Building the Kantorovich potential of three electrons on 6 sites of a simple cubic lattice

A finite lattice model has three electrons, at most one per site. The sites are A (1,0,0), B (0,1,0), C (1,1,0), D (0,1,1), E (0,1,2), F (1,1,2). The Coulomb pair energy 60/r is rounded to w = 60, 42, 35, 30, 27, 24 at squared distances r² = 1, 2, 3, 4, 5, 6. The mean occupations are ρ = A 0.3, B 0.55, C 0.55, D 0.95, E 0.35, F 0.3. A plan is a mixture of configurations (lists of occupied sites) with these means, and V is the least mean repulsion of any plan. No quantum state with these occupations has less.

The pair energies are
   B  C  D  E  F
A 42 60 35 24 27
B    60 60 30 27
C       42 27 30
D          60 42
E             60

Given any potential u on the sites, call a configuration's repulsion minus its sum of u its net energy. If c is the lowest of the 20 net energies, averaging gives V ≥ c + Σ u_i ρ_i. Start from u = 0. The lowest configurations are ABE, ABF, so V ≥ c = 42 + 24 + 30 = 96.

If every lowest configuration has at most k electrons in a set S, but ρ(S) > k, raising u on S by δ gains δ(ρ(S) − k), until a fuller configuration ties. Each step scans many sets for an S with a large gain. It lists the configurations that are lowest, then one that ties with them soonest and its present net energy.
1. S = BCD has ρ = 2.05 but gets 1 from ABE, ABF. CDF has 2 there, at 114, so δ = 18. Now u = (0, 18, 18, 18, 0, 0), c = 78, V ≥ 114.9.
2. S = ABCD has ρ = 2.35 but gets 2 from ABE, ABF, CDF. ABD has 3 there, at 137 − 18 − 18 = 101, so δ = 23. Now u = (23, 41, 41, 41, 0, 0), c = 32, V ≥ 122.95.
3. S = DE has ρ = 1.3 but gets at most 1 from ABD, ABE, ABF, ACD, CDF. CDE has 2 there, at 129 − 41 − 41 = 47, so δ = 15. Now u = (23, 41, 41, 56, 15, 0), c = 17, V ≥ 127.45.
4. S = BDEF has ρ = 2.15 but gets at most 2 from ABD, ABE, ACD, CDE, CDF. BDF has 3 there, at 129 − 41 − 56 = 32, so δ = 15. Now u = (23, 56, 41, 71, 30, 15), c = −13, V ≥ 129.7.
5. S = BCD has ρ = 2.05 but gets at most 2 from ABD, ABE, BDF, CDE, CDF. BCD has 3 there, at 162 − 56 − 41 − 71 = −6, so δ = 7. Now u = (23, 63, 48, 78, 30, 15), c = −27, V ≥ 130.05.
6. S = ABCEF has ρ = 2.05 but gets 2 from ABD, BCD, BDF, CDE, CDF. BCE has 3 there, at 117 − 63 − 48 − 30 = −24, so δ = 3. Now u = (26, 66, 51, 78, 33, 18), c = −33, V ≥ 130.2.

The lowest configurations can now be mixed into ρ, and such a plan attains the bound:
probability | configuration | repulsion | sum of u
0.3 | ABD | 42 + 35 + 60 = 137 | 170
0.3 | CDE | 42 + 27 + 60 = 129 | 162
0.15 | BDF | 60 + 27 + 42 = 129 | 162
0.15 | CDF | 42 + 30 + 42 = 114 | 147
0.05 | BCD | 60 + 60 + 42 = 162 | 195
0.05 | BCE | 60 + 30 + 27 = 117 | 150
Hence V = 0.3·137 + 0.3·129 + 0.15·129 + 0.15·114 + 0.05·162 + 0.05·117 = 130.2, which is 31.6 below the mean field, Σ_{i<j} w_ij ρ_i ρ_j ≈ 161.8. Relative to that 31.6, the gap was 108% initially, 48% after step 1, 8.7% after step 3 and 0.47% after step 5.